# A lower bound for every wave function made of electron pairs in fixed orbitals: one C–H σ bond and one C–O π bond of formyl chloride

Formyl chloride (CHClO, SMILES O=CCl). Bond lengths in Å: O–C 1.18; C–H 1.10. We keep 4 electrons in 4 localized RHF/6-31G orbitals, and freeze the other 28. Filled in the mean field: 1 = π(O–C), 2 = σ(C–H). Empty: 3 = σ*(C–H), 4 = π*(O–C).

H = Σ h_pq E_pq + ½ Σ (pq|rs) (E_pq E_rs − δ_qr E_ps), where E_pq = a†_p↑ a_q↑ + a†_p↓ a_q↓. It is defined by these rounded integrals, in units of 10 millihartree, with h_pq = h_qp and (pq|rs) = (qp|rs) = (rs|pq). Any others are zero.
h11 = −189, h22 = −225, h33 = −130, h44 = −160, h14 = 10, h23 = −16
(11|11) = 58, (11|22) = 37, (11|33) = 36, (11|44) = 53, (22|22) = 71, (22|33) = 64, (22|44) = 45, (33|33) = 64, (33|44) = 43, (44|44) = 55
(12|12) = 2, (13|13) = 1, (14|14) = 17, (23|23) = 16, (24|24) = 4, (34|34) = 2
(11|14) = 9, (11|23) = 8, (22|14) = −11, (22|23) = 3, (33|14) = −9, (33|23) = −1, (44|23) = 10
(12|13) = 1, (12|24) = −2, (12|34) = −2, (13|24) = −2, (13|34) = −1, (14|23) = −4, (24|34) = 3

Proved bounds are rounded outwards, the gaps between them come from the printed numbers, and a number after “at most” is rounded up. Means, estimates and other approximate numbers below are rounded one at a time, so a list of them can miss its exact total in the last digit, and one that shows as zero may just be small.

Let E be the lowest energy of 4 electrons among states in which each of these orbitals is either empty or doubly occupied (seniority zero). They include perfect pairing, the antisymmetrized geminal power and pair coupled cluster in these orbitals, so a lower bound on E limits the expectation value of H in any of those wave functions.

## Pairs as hard-core bosons

Let b_p = a_p↓ a_p↑ and N_p = b_p†b_p, which is 0 or 1. The b of different orbitals commute, and b_p b_p† = 1 − N_p. On these states
H = Σ_p (2 h_pp + (pp|pp)) N_p + Σ_{p<q} (4 (pp|qq) − 2 K_pq) N_p N_q + Σ_{p<q} K_pq (b_p†b_q + b_q†b_p),
with K_pq = (pq|pq). Count departures from the mean-field state Φ by x_i = 1 − N_i for its filled orbitals and x_a = N_a for its empty ones. Then the first two sums are
D = −555 + 176 x1 + 235 x2 + 170 x3 + 85 x4 + 144 x1x2 − 142 x1x3 − 178 x1x4 − 224 x2x3 − 172 x2x4 + 168 x3x4

## A trial state

Moving a pair from i to a raises D by some Δ. If that were the only excitation, it would have the amplitude −t, with t = K/(Δ/2 + √(Δ²/4 + K²)), and would lower the energy by K t. These are the main ones.

| i → a | K | Δ | t | K t |
| --- | --- | --- | --- | --- |
| 1 → 3 | 1 | 204 | 0.0049 | 0.00 |
| 1 → 4 | 17 | 83 | 0.197 | 3.35 |
| 2 → 3 | 16 | 181 | 0.0877 | 1.40 |
| 2 → 4 | 4 | 148 | 0.027 | 0.11 |

Tuning the amplitudes numerically for the lowest energy gives
ψ = exp(−0.2 b4†b1 − 0.09 b3†b2 − 0.02 b4†b2) Φ.
Summing exactly over its 5 configurations gives ⟨x⟩ ≈ (0.038, 0.008, 0.008, 0.039). D has the mean −550.299 and the hops −9.522, both rounded up, so E ≤ −559.82.

## A nearly linear bound on D

The squares will need a positive multiple of each x, so first get rid of most of D's products. They are large, but they are nearly those of the square of the total charge. With y_i = −x_i and y_a = x_a, the sum Σ y is zero, so we may subtract (Σ λ_p y_p)(Σ y). That takes λ_p + λ_q from the coefficient of each y_p y_q, and λ_p from that of x_p, as x² = x. If every y_p y_q had the same coefficient, taking each λ to be half of it would remove them all. In general we tune the λ numerically for the best final bound, together with the bounds on the products that remain. That tuning allows the square of any combination of the b, or of the b†, and not only the simpler squares in the next section. Tuning the λ, with general squares and nothing rounded, reaches a lower bound of about −559.85 (computed, not proved). With
λ = (53, 91, 89, 81),
D = −555 + 123 x1 + 144 x2 + 81 x3 + 4 x4 − 44 x1x4 − 44 x2x3 − 2 x3x4
Drop the positive products. Bound each negative one by its own x, using x_p (1 − x_q) ≥ 0:
−44 x1x4 ≥ −44 x1, −44 x2x3 ≥ −44 x3, −2 x3x4 ≥ −2 x3
That leaves
D ≥ −555 + 79 x1 + 144 x2 + 35 x3 + 4 x4

## Squares that vanish to first order

To first order in its amplitudes, a state like ψ is annihilated by B_i = b_i† + Σ_a t_ia b_a† and by B_a = b_a + Σ_i t_ia b_i. Subtract Σ z_p B_p†B_p from H. That removes the hop between i and a exactly if t_ia = K_ia/(z_i + z_a). The squares of the B also contain z_p x_p + r_p (1 − x_p), where r_p = Σ_q z_q t_pq², which we round up, and the r are what lowers the bound. A hop c between two filled or two empty orbitals becomes a square when |c| (x_p + x_q) is added, so that is taken from the x too. The z should be as large as all this allows. Subtracting μ Σ y trades the filled orbitals' coefficients against the empty ones'. The numerically tuned value μ = −37 leaves room for
z = (41.9, 105.8, 71.1, 41.1)
B1 = b1† + (1/113) b3† + (17/83) b4†
B2 = b2† + (16/176.9) b3† + (4/146.9) b4†
B3 = b3 + (1/113) b1 + (16/176.9) b2
B4 = b4 + (17/83) b1 + (4/146.9) b2

The squares' cross terms also change the hops between two filled or two empty orbitals, to c = K_pq − Σ_s z_s t_ps t_qs. The table below adds up their unrounded sizes for each orbital, and rounds up. The c are about
1.71 for 1–2, 1.66 for 3–4

| orbital | coefficient of x, with μ | z | r | sizes of its leftover hops | what is left |
| --- | --- | --- | --- | --- | --- |
| 1 | 42 | 41.9 | 1.73 | 1.72 | 0.11 |
| 2 | 107 | 105.8 | 0.613 | 1.72 | 0.093 |
| 3 | 72 | 71.1 | 0.869 | 1.67 | 0.099 |
| 4 | 41 | 41.1 | 1.837 | 1.67 | 0.067 |

No leftover is negative. Hence E ≥ −555 − 1.73 − 0.613 − 0.869 − 1.837 = −560.049.

The lower bound is at most 0.23 below the upper bound. Evaluating each nonnegative part in ψ shows where that slack lies.

| part | slack |
| --- | --- |
| the squares for the filled orbitals | 0.01 |
| the squares for the empty orbitals | 0.01 |
| the squares for the leftover hops | 0.18 |
| the products that were dropped or bounded | 0.02 |
| the leftover terms in x, and rounding | 0.01 |

## Putting the other hops to work

A hop K between two filled or two empty orbitals was paid for by the plain square of b_p + b_q or its adjoint, which doesn't vanish on ψ. Use the square of B_p + B_q instead. It pays for part of the main hops as well, and should win back up to about K Σ_s (t_ps + t_qs)².

| hop | K | estimated gain |
| --- | --- | --- |
| 1–2 | 2 | 0.13 |
| 3–4 | 2 | 0.12 |

Do this for 1–2 and 3–4. So subtract Σ Z_pq B_p†B_q, where the matrix Z has z on its diagonal and these K off it, and is positive definite. The amplitudes must now solve Σ_j Z_ij t_ja + Σ_b t_ib Z_ba = K_ia, and r_p = Σ t_pq Z_qs t_sp. With μ = −37, take
z = (43.3, 107.3, 72.5, 42.4)
B1 = b1† + 0.0037 b3† + 0.1977 b4†
B2 = b2† + 0.0887 b3† + 0.0229 b4†
B3 = b3 + 0.0037 b1 + 0.0887 b2
B4 = b4 + 0.1977 b1 + 0.0229 b2

The squares' cross terms also change the hops between two filled or two empty orbitals, to c = K_pq − Z_pq − Σ t_ps Z_su t_uq. The table below adds up their unrounded sizes for each orbital, and rounds up. The c are about
−0.25 for 1–2, −0.28 for 3–4

| orbital | coefficient of x, with μ | z | r | sizes of its leftover hops | what is left |
| --- | --- | --- | --- | --- | --- |
| 1 | 42 | 43.3 | 1.662 | 0.26 | 0.102 |
| 2 | 107 | 107.3 | 0.601 | 0.26 | 0.041 |
| 3 | 72 | 72.5 | 0.847 | 0.29 | 0.057 |
| 4 | 41 | 42.4 | 1.767 | 0.29 | 0.077 |

No leftover is negative. Rounding the amplitudes leaves hops between filled and empty orbitals whose sizes add up to at most 0.008. Hence E ≥ −555 − 1.662 − 0.601 − 0.847 − 1.767 − 0.008 = −559.885.

The lower bound is at most 0.07 below the upper bound. Evaluating each nonnegative part in ψ shows where that slack lies.

| part | slack |
| --- | --- |
| the squares for the filled orbitals | 0.00 |
| the squares for the empty orbitals | 0.00 |
| the squares for the leftover hops | 0.02 |
| the products that were dropped or bounded | 0.02 |
| the leftover terms in x, and rounding | 0.02 |
| rounding of the total and of the rows above | 0.01 |

## Testing a natural-orbital functional

Piris's functional PNOF7 prescribes the means of x_p x_q and b_p†b_q directly, without a wave function. Pair the orbitals as 1–4 and 2–3, and let φ_p = √(⟨x_p⟩(1 − ⟨x_p⟩)). The two orbitals of a pair are excited together, with ⟨b_i†b_a⟩ = −φ_i. Orbitals of different pairs are excited independently, and yet have ⟨b_p†b_q⟩ = −φ_p φ_q. With ⟨x⟩ = 0.041 and 0.009 for the pairs, which is near its minimum, and 0 for any other orbital, its energy is about −560.07. That is below the bound, so no paired state has these means, and some part of the proof must be negative for them.

| part | value for PNOF7 |
| --- | --- |
| the squares for the filled orbitals | −0.14 |
| the squares for the empty orbitals | −0.12 |
| the squares for the leftover hops | 0.05 |
| the products that were dropped or bounded | 0.02 |
| the leftover terms in x, and rounding | 0.02 |
| rounding of the total and of the rows above | −0.02 |

## Is the true ground state paired?

Now allow any state, and let E′ be the lowest energy of all. Diagonalizing numerically gives E′ ≈ −560.283. That is below the lower bound on E, which suggests that the answer is no, but isn't a proof.

H is small enough to diagonalize numerically, so we use the ground state and its energy to choose a short trial state, allowing up to six configurations and 20 determinants in all. For an upper bound, mix these configurations, where |2↑↓0⟩ means a†_1↑ a†_1↓ a†_2↑ a†_3↓ acting on the vacuum, and so on:
φ1 = |2200⟩
φ2 = |0202⟩
φ3 = |2020⟩
φ4 = |↑↓↑↓⟩ − |↑↓↓↑⟩ − |↓↑↑↓⟩ + |↓↑↓↑⟩
φ5 = |2↑↓0⟩ − |2↓↑0⟩
φ6 = |0022⟩
The determinant |2200⟩ has the energy −2·189 − 2·225 + 58 + 71 + 4·37 − 2·2 = −555. By the Slater–Condon rules, the lower triangle of ⟨φi|H + 555|φj⟩ is
φ1: 0
φ2: 17, 83
φ3: 16, 0, 181
φ4: 12, 0, 0, 456
φ5: 4, 0, −4, −4, 206
φ6: 0, 16, 17, 12, 0, 262
Take ψ′ = 50 φ1 − 10 φ2 − 4 φ3 − φ4 − φ5 + φ6. Then ⟨ψ′|H + 555|ψ′⟩ = −13400 and ⟨ψ′|ψ′⟩ = 2623, so E′ ≤ −555 − 13400/2623 ≤ −560.10.

That is below the bound on E, so every paired wave function in these orbitals misses the true energy by at least 0.21.

## Result

So, rounding outwards, −559.89 ≤ E ≤ −559.82 is proved for this Hamiltonian. The window is 0.07 wide (about 0.70 millihartree), against the 4.82 by which the upper bound lies below the mean-field determinant. Diagonalizing in floating point gives E ≈ −559.83, which isn't part of the proof.

# The same method for one C–H σ bond and one C–O π bond of formyl chloride with its C–H bond stretched to 1.50 Å

Formyl chloride (CHClO, SMILES O=CCl), with its C–H bond stretched from 1.10 to 1.50 Å. Bond lengths in Å: O–C 1.18. We keep 4 electrons in 4 localized RHF/6-31G orbitals, and freeze the other 28. Filled in the mean field: 1 = π(O–C), 2 = σ(C–H). Empty: 3 = σ*(C–H), 4 = π*(O–C).

H = Σ h_pq E_pq + ½ Σ (pq|rs) (E_pq E_rs − δ_qr E_ps), where E_pq = a†_p↑ a_q↑ + a†_p↓ a_q↓. It is defined by these rounded integrals, in units of 10 millihartree, with h_pq = h_qp and (pq|rs) = (qp|rs) = (rs|pq). Any others are zero.
h11 = −185, h22 = −193, h33 = −138, h44 = −153, h14 = 7, h23 = −20
(11|11) = 58, (11|22) = 34, (11|33) = 34, (11|44) = 53, (22|22) = 59, (22|33) = 55, (22|44) = 41, (33|33) = 56, (33|44) = 39, (44|44) = 55
(12|12) = 1, (13|13) = 1, (14|14) = 16, (23|23) = 16, (24|24) = 4, (34|34) = 2
(11|14) = 9, (11|23) = 8, (22|14) = −9, (22|23) = 4, (33|14) = −7, (44|23) = 11
(12|13) = 1, (12|24) = −2, (12|34) = −2, (13|24) = −2, (13|34) = −1, (14|23) = −4, (24|34) = 3

Let E be the lowest energy of 4 electrons among states in which each of these orbitals is either empty or doubly occupied (seniority zero).

## Pairs as hard-core bosons

On these states
H = Σ_p (2 h_pp + (pp|pp)) N_p + Σ_{p<q} (4 (pp|qq) − 2 K_pq) N_p N_q + Σ_{p<q} K_pq (b_p†b_q + b_q†b_p),
with K_pq = (pq|pq). Count departures from the mean-field state Φ by x_i = 1 − N_i for its filled orbitals and x_a = N_a for its empty ones. Then the first two sums are
D = −505 + 178 x1 + 193 x2 + 102 x3 + 85 x4 + 134 x1x2 − 134 x1x3 − 180 x1x4 − 188 x2x3 − 156 x2x4 + 152 x3x4

## A trial state

| i → a | K | Δ | t | K t |
| --- | --- | --- | --- | --- |
| 1 → 3 | 1 | 146 | 0.007 | 0.01 |
| 1 → 4 | 16 | 83 | 0.186 | 2.98 |
| 2 → 3 | 16 | 107 | 0.146 | 2.34 |
| 2 → 4 | 4 | 122 | 0.033 | 0.13 |

Tuning the amplitudes numerically for the lowest energy gives
ψ = exp(−0.19 b4†b1 − 0.15 b3†b2 − 0.03 b4†b2) Φ.
Summing exactly over its 5 configurations gives ⟨x⟩ ≈ (0.035, 0.023, 0.022, 0.036). D has the mean −499.657 and the hops −10.753, both rounded up, so E ≤ −510.41.

## A nearly linear bound on D

With y_i = −x_i and y_a = x_a, the sum Σ y is zero, so we may subtract (Σ λ_p y_p)(Σ y). Tuning the λ, with general squares and nothing rounded, reaches a lower bound of about −510.51 (computed, not proved). With
λ = (59, 75, 75, 81),
D = −505 + 119 x1 + 118 x2 + 27 x3 + 4 x4 − 40 x1x4 − 38 x2x3 − 4 x3x4
Drop the positive products. Bound each negative one by its own x, using x_p (1 − x_q) ≥ 0:
−40 x1x4 ≥ −40 x1, −38 x2x3 ≥ −38 x3, −4 x3x4 ≥ −4 x3
That leaves
D ≥ −505 + 79 x1 + 118 x2 − 15 x3 + 4 x4

## Squares that vanish to first order

Subtract Σ z_p B_p†B_p from H. That removes the hop between i and a exactly if t_ia = K_ia/(z_i + z_a). The numerically tuned value μ = −48 leaves room for
z = (32.2, 70.2, 33.1, 51.6)
B1 = b1† + (1/65.3) b3† + (16/83.8) b4†
B2 = b2† + (16/103.3) b3† + (4/121.8) b4†
B3 = b3 + (1/65.3) b1 + (16/103.3) b2
B4 = b4 + (16/83.8) b1 + (4/121.8) b2

The squares' cross terms also change the hops between two filled or two empty orbitals, to c = K_pq − Σ_s z_s t_ps t_qs. The table below adds up their unrounded sizes for each orbital, and rounds up. The c are about
0.60 for 1–2, 1.55 for 3–4

| orbital | coefficient of x, with μ | z | r | sizes of its leftover hops | what is left |
| --- | --- | --- | --- | --- | --- |
| 1 | 31 | 32.2 | 1.889 | 0.6 | 0.089 |
| 2 | 70 | 70.2 | 0.85 | 0.6 | 0.05 |
| 3 | 33 | 33.1 | 1.692 | 1.55 | 0.042 |
| 4 | 52 | 51.6 | 1.25 | 1.55 | 0.1 |

No leftover is negative. Hence E ≥ −505 − 1.889 − 0.85 − 1.692 − 1.25 = −510.681.

The lower bound is at most 0.28 below the upper bound.

| part | slack |
| --- | --- |
| the squares for the filled orbitals | 0.02 |
| the squares for the empty orbitals | 0.02 |
| the squares for the leftover hops | 0.14 |
| the products that were dropped or bounded | 0.08 |
| the leftover terms in x, and rounding | 0.01 |
| rounding of the total and of the rows above | 0.01 |

## Putting the other hops to work

A hop K between two filled or two empty orbitals was paid for by the plain square of b_p + b_q or its adjoint, which doesn't vanish on ψ. Use the square of B_p + B_q instead.

| hop | K | estimated gain |
| --- | --- | --- |
| 1–2 | 1 | 0.08 |
| 3–4 | 2 | 0.16 |

Do this for 1–2 and 3–4. So subtract Σ Z_pq B_p†B_q, where the matrix Z has z on its diagonal and these K off it, and is positive definite. The amplitudes must now solve Σ_j Z_ij t_ja + Σ_b t_ib Z_ba = K_ia, and r_p = Σ t_pq Z_qs t_sp. With μ = −47, take
z = (33.4, 71.4, 33.2, 51.8)
B1 = b1† + 0.0071 b3† + 0.1873 b4†
B2 = b2† + 0.1524 b3† + 0.0285 b4†
B3 = b3 + 0.0071 b1 + 0.1524 b2
B4 = b4 + 0.1873 b1 + 0.0285 b2

The squares' cross terms also change the hops between two filled or two empty orbitals, to c = K_pq − Z_pq − Σ t_ps Z_su t_uq. The table below adds up their unrounded sizes for each orbital, and rounds up. The c are about
−0.37 for 1–2, −0.38 for 3–4

| orbital | coefficient of x, with μ | z | r | sizes of its leftover hops | what is left |
| --- | --- | --- | --- | --- | --- |
| 1 | 32 | 33.4 | 1.825 | 0.37 | 0.055 |
| 2 | 71 | 71.4 | 0.831 | 0.37 | 0.061 |
| 3 | 32 | 33.2 | 1.663 | 0.39 | 0.073 |
| 4 | 51 | 51.8 | 1.241 | 0.39 | 0.051 |

No leftover is negative. Rounding the amplitudes leaves hops between filled and empty orbitals whose sizes add up to at most 0.01. Hence E ≥ −505 − 1.825 − 0.831 − 1.663 − 1.241 − 0.01 = −510.57.

The lower bound is at most 0.16 below the upper bound.

| part | slack |
| --- | --- |
| the squares for the filled orbitals | 0.01 |
| the squares for the empty orbitals | 0.01 |
| the squares for the leftover hops | 0.04 |
| the products that were dropped or bounded | 0.08 |
| the leftover terms in x, and rounding | 0.02 |

## Testing a natural-orbital functional

Piris's functional PNOF7 prescribes the means of x_p x_q and b_p†b_q directly, without a wave function. Pair the orbitals as 1–4 and 2–3, and let φ_p = √(⟨x_p⟩(1 − ⟨x_p⟩)). With ⟨x⟩ = 0.038 and 0.025 for the pairs, which is near its minimum, and 0 for any other orbital, its energy is about −510.77. That is below the bound, so no paired state has these means, and some part of the proof must be negative for them.

| part | value for PNOF7 |
| --- | --- |
| the squares for the filled orbitals | −0.17 |
| the squares for the empty orbitals | −0.23 |
| the squares for the leftover hops | 0.09 |
| the products that were dropped or bounded | 0.10 |
| the leftover terms in x, and rounding | 0.02 |
| rounding of the total and of the rows above | −0.01 |

## Is the true ground state paired?

Now allow any state, and let E′ be the lowest energy of all. Diagonalizing numerically gives E′ ≈ −510.997. That is below the lower bound on E, which suggests that the answer is no, but isn't a proof.

H is small enough to diagonalize numerically, so we use the ground state and its energy to choose a short trial state, allowing up to six configurations and 20 determinants in all. For an upper bound, mix these configurations, where |↑20↓⟩ means a†_1↑ a†_2↑ a†_2↓ a†_4↓ acting on the vacuum, and so on:
φ1 = |2200⟩
φ2 = |0202⟩
φ3 = |2020⟩
φ4 = |↑↓↑↓⟩ − |↑↓↓↑⟩ − |↓↑↑↓⟩ + |↓↑↓↑⟩
φ5 = |0022⟩
φ6 = |↑20↓⟩ − |↓20↑⟩
The determinant |2200⟩ has the energy −2·185 − 2·193 + 58 + 59 + 4·34 − 2·1 = −505. By the Slater–Condon rules, the lower triangle of ⟨φi|H + 505|φj⟩ is
φ1: 0
φ2: 16, 83
φ3: 16, 0, 107
φ4: 12, 0, 0, 306
φ5: 0, 16, 16, 12, 186
φ6: 0, −18, 0, −8, 0, 108
Take ψ′ = 50 φ1 − 10 φ2 − 7 φ3 − 2 φ4 + 2 φ5 − 2 φ6. Then ⟨ψ′|H + 505|ψ′⟩ = −15625 and ⟨ψ′|ψ′⟩ = 2677, so E′ ≤ −505 − 15625/2677 ≤ −510.83.

That is below the bound on E, so every paired wave function in these orbitals misses the true energy by at least 0.26.

## Result

So −510.57 ≤ E ≤ −510.41 is proved for this Hamiltonian. The window is 0.16 wide (about 1.6 millihartree), against the 5.41 by which the upper bound lies below the mean-field determinant. Diagonalizing in floating point gives E ≈ −510.42, which isn't part of the proof.

# The same method for one C–H σ bond and one C–O π bond of formyl chloride with its C–H bond stretched to 2.10 Å

Formyl chloride (CHClO, SMILES O=CCl), with its C–H bond stretched from 1.10 to 2.10 Å. Bond lengths in Å: O–C 1.18. We keep 4 electrons in 4 localized RHF/6-31G orbitals, and freeze the other 28. Filled in the mean field: 1 = π(O–C), 2 = σ(C–H). Empty: 3 = σ*(C–H), 4 = π*(O–C).

H = Σ h_pq E_pq + ½ Σ (pq|rs) (E_pq E_rs − δ_qr E_ps), where E_pq = a†_p↑ a_q↑ + a†_p↓ a_q↓. It is defined by these rounded integrals, in units of 10 millihartree, with h_pq = h_qp and (pq|rs) = (qp|rs) = (rs|pq). Any others are zero.
h11 = −182, h22 = −169, h33 = −134, h44 = −148, h14 = 4, h23 = −23
(11|11) = 60, (11|22) = 31, (11|33) = 31, (11|44) = 52, (22|22) = 50, (22|33) = 46, (22|44) = 39, (33|33) = 47, (33|44) = 36, (44|44) = 55
(12|12) = 1, (13|13) = 1, (14|14) = 16, (23|23) = 15, (24|24) = 4, (34|34) = 2
(11|14) = 10, (11|23) = 9, (22|14) = −8, (22|23) = 6, (33|14) = −5, (44|14) = −1, (44|23) = 13
(12|13) = 1, (12|24) = −2, (12|34) = −2, (13|24) = −1, (13|34) = −1, (14|23) = −4, (24|34) = 3

Let E be the lowest energy of 4 electrons among states in which each of these orbitals is either empty or doubly occupied (seniority zero).

## Pairs as hard-core bosons

On these states
H = Σ_p (2 h_pp + (pp|pp)) N_p + Σ_{p<q} (4 (pp|qq) − 2 K_pq) N_p N_q + Σ_{p<q} K_pq (b_p†b_q + b_q†b_p),
with K_pq = (pq|pq). Count departures from the mean-field state Φ by x_i = 1 − N_i for its filled orbitals and x_a = N_a for its empty ones. Then the first two sums are
D = −470 + 182 x1 + 166 x2 + 55 x3 + 83 x4 + 122 x1x2 − 122 x1x3 − 176 x1x4 − 154 x2x3 − 148 x2x4 + 140 x3x4

## A trial state

| i → a | K | Δ | t | K t |
| --- | --- | --- | --- | --- |
| 1 → 3 | 1 | 115 | 0.009 | 0.01 |
| 1 → 4 | 16 | 89 | 0.1743 | 2.79 |
| 2 → 3 | 15 | 67 | 0.21366 | 3.20 |
| 2 → 4 | 4 | 101 | 0.040 | 0.16 |

Tuning the amplitudes numerically for the lowest energy gives
ψ = exp(−0.17 b4†b1 − 0.21 b3†b2 − 0.03 b4†b2) Φ.
Summing exactly over its 5 configurations gives ⟨x⟩ ≈ (0.028, 0.043, 0.042, 0.029). D has the mean −464.599 and the hops −11.503, both rounded up, so E ≤ −476.10.

## A nearly linear bound on D

With y_i = −x_i and y_a = x_a, the sum Σ y is zero, so we may subtract (Σ λ_p y_p)(Σ y). Tuning the λ, with general squares and nothing rounded, reaches a lower bound of about −476.38 (computed, not proved). With
λ = (64, 66, 58, 82),
D = −470 + 118 x1 + 100 x2 − 3 x3 + x4 − 8 x1x2 − 30 x1x4 − 30 x2x3
Drop the positive products. Bound each negative one by its own x, using x_p (1 − x_q) ≥ 0:
−8 x1x2 ≥ −8 x1, −30 x1x4 ≥ −30 x1, −30 x2x3 ≥ −30 x3
That leaves
D ≥ −470 + 80 x1 + 100 x2 − 33 x3 + x4

## Squares that vanish to first order

Subtract Σ z_p B_p†B_p from H. That removes the hop between i and a exactly if t_ia = K_ia/(z_i + z_a). The numerically tuned value μ = −57 leaves room for
z = (24.7, 43.8, 24.5, 57.4)
B1 = b1† + (1/49.2) b3† + (16/82.1) b4†
B2 = b2† + (15/68.3) b3† + (4/101.2) b4†
B3 = b3 + (1/49.2) b1 + (15/68.3) b2
B4 = b4 + (16/82.1) b1 + (4/101.2) b2

The squares' cross terms also change the hops between two filled or two empty orbitals, to c = K_pq − Σ_s z_s t_ps t_qs. The table below adds up their unrounded sizes for each orbital, and rounds up. The c are about
0.45 for 1–2, 1.52 for 3–4

| orbital | coefficient of x, with μ | z | r | sizes of its leftover hops | what is left |
| --- | --- | --- | --- | --- | --- |
| 1 | 23 | 24.7 | 2.191 | 0.45 | 0.041 |
| 2 | 43 | 43.8 | 1.272 | 0.45 | 0.022 |
| 3 | 24 | 24.5 | 2.123 | 1.53 | 0.093 |
| 4 | 58 | 57.4 | 1.007 | 1.53 | 0.077 |

No leftover is negative. Hence E ≥ −470 − 2.191 − 1.272 − 2.123 − 1.007 = −476.593.

The lower bound is at most 0.50 below the upper bound.

| part | slack |
| --- | --- |
| the squares for the filled orbitals | 0.04 |
| the squares for the empty orbitals | 0.06 |
| the squares for the leftover hops | 0.16 |
| the products that were dropped or bounded | 0.22 |
| the leftover terms in x, and rounding | 0.01 |
| rounding of the total and of the rows above | 0.01 |

## Putting the other hops to work

A hop K between two filled or two empty orbitals was paid for by the plain square of b_p + b_q or its adjoint, which doesn't vanish on ψ. Use the square of B_p + B_q instead.

| hop | K | estimated gain |
| --- | --- | --- |
| 1–2 | 1 | 0.11 |
| 3–4 | 2 | 0.23 |

Do this for 1–2 and 3–4. So subtract Σ Z_pq B_p†B_q, where the matrix Z has z on its diagonal and these K off it, and is positive definite. The amplitudes must now solve Σ_j Z_ij t_ja + Σ_b t_ib Z_ba = K_ia, and r_p = Σ t_pq Z_qs t_sp. With μ = −57, take
z = (24.6, 43.7, 25.6, 58.5)
B1 = b1† + 0.008 b3† + 0.1919 b4†
B2 = b2† + 0.2154 b3† + 0.033 b4†
B3 = b3 + 0.008 b1 + 0.2154 b2
B4 = b4 + 0.1919 b1 + 0.033 b2

The squares' cross terms also change the hops between two filled or two empty orbitals, to c = K_pq − Z_pq − Σ t_ps Z_su t_uq. The table below adds up their unrounded sizes for each orbital, and rounds up. The c are about
−0.50 for 1–2, −0.39 for 3–4

| orbital | coefficient of x, with μ | z | r | sizes of its leftover hops | what is left |
| --- | --- | --- | --- | --- | --- |
| 1 | 23 | 24.6 | 2.163 | 0.5 | 0.063 |
| 2 | 43 | 43.7 | 1.28 | 0.5 | 0.08 |
| 3 | 24 | 25.6 | 2.033 | 0.39 | 0.043 |
| 4 | 58 | 58.5 | 0.967 | 0.39 | 0.077 |

No leftover is negative. Rounding the amplitudes leaves hops between filled and empty orbitals whose sizes add up to at most 0.011. Hence E ≥ −470 − 2.163 − 1.28 − 2.033 − 0.967 − 0.011 = −476.454.

The lower bound is at most 0.36 below the upper bound.

| part | slack |
| --- | --- |
| the squares for the filled orbitals | 0.02 |
| the squares for the empty orbitals | 0.04 |
| the squares for the leftover hops | 0.05 |
| the products that were dropped or bounded | 0.22 |
| the leftover terms in x, and rounding | 0.02 |
| rounding of the total and of the rows above | 0.01 |

## Testing a natural-orbital functional

Piris's functional PNOF7 prescribes the means of x_p x_q and b_p†b_q directly, without a wave function. Pair the orbitals as 1–4 and 2–3, and let φ_p = √(⟨x_p⟩(1 − ⟨x_p⟩)). With ⟨x⟩ = 0.036 and 0.052 for the pairs, which is near its minimum, and 0 for any other orbital, its energy is about −476.61. That is below the bound, so no paired state has these means, and some part of the proof must be negative for them.

| part | value for PNOF7 |
| --- | --- |
| the squares for the filled orbitals | −0.22 |
| the squares for the empty orbitals | −0.38 |
| the squares for the leftover hops | 0.15 |
| the products that were dropped or bounded | 0.27 |
| the leftover terms in x, and rounding | 0.02 |

## Is the true ground state paired?

Now allow any state, and let E′ be the lowest energy of all. Diagonalizing numerically gives E′ ≈ −476.871. That is below the lower bound on E, which suggests that the answer is no, but isn't a proof.

H is small enough to diagonalize numerically, so we use the ground state and its energy to choose a short trial state, allowing up to six configurations and 20 determinants in all. For an upper bound, mix these configurations, where |↑20↓⟩ means a†_1↑ a†_2↑ a†_2↓ a†_4↓ acting on the vacuum, and so on:
φ1 = |2200⟩
φ2 = |2020⟩
φ3 = |0202⟩
φ4 = |↑↓↑↓⟩ − |↑↓↓↑⟩ − |↓↑↑↓⟩ + |↓↑↓↑⟩
φ5 = |0022⟩
φ6 = |↑20↓⟩ − |↓20↑⟩
The determinant |2200⟩ has the energy −2·182 − 2·169 + 60 + 50 + 4·31 − 2·1 = −470. By the Slater–Condon rules, the lower triangle of ⟨φi|H + 470|φj⟩ is
φ1: 0
φ2: 15, 67
φ3: 16, 0, 89
φ4: 10, 0, 0, 228
φ5: 0, 16, 15, 10, 148
φ6: 0, 0, −22, −12, 0, 110
Take ψ′ = 50 φ1 − 11 φ2 − 9 φ3 − 2 φ4 + 2 φ5 − 2 φ6. Then ⟨ψ′|H + 470|ψ′⟩ = −17852 and ⟨ψ′|ψ′⟩ = 2730, so E′ ≤ −470 − 17852/2730 ≤ −476.53.

That is below the bound on E, so every paired wave function in these orbitals misses the true energy by at least 0.07.

## Result

So, rounding outwards, −476.46 ≤ E ≤ −476.10 is proved for this Hamiltonian. The window is 0.36 wide (about 3.6 millihartree), against the 6.1 by which the upper bound lies below the mean-field determinant. Diagonalizing in floating point gives E ≈ −476.11, which isn't part of the proof.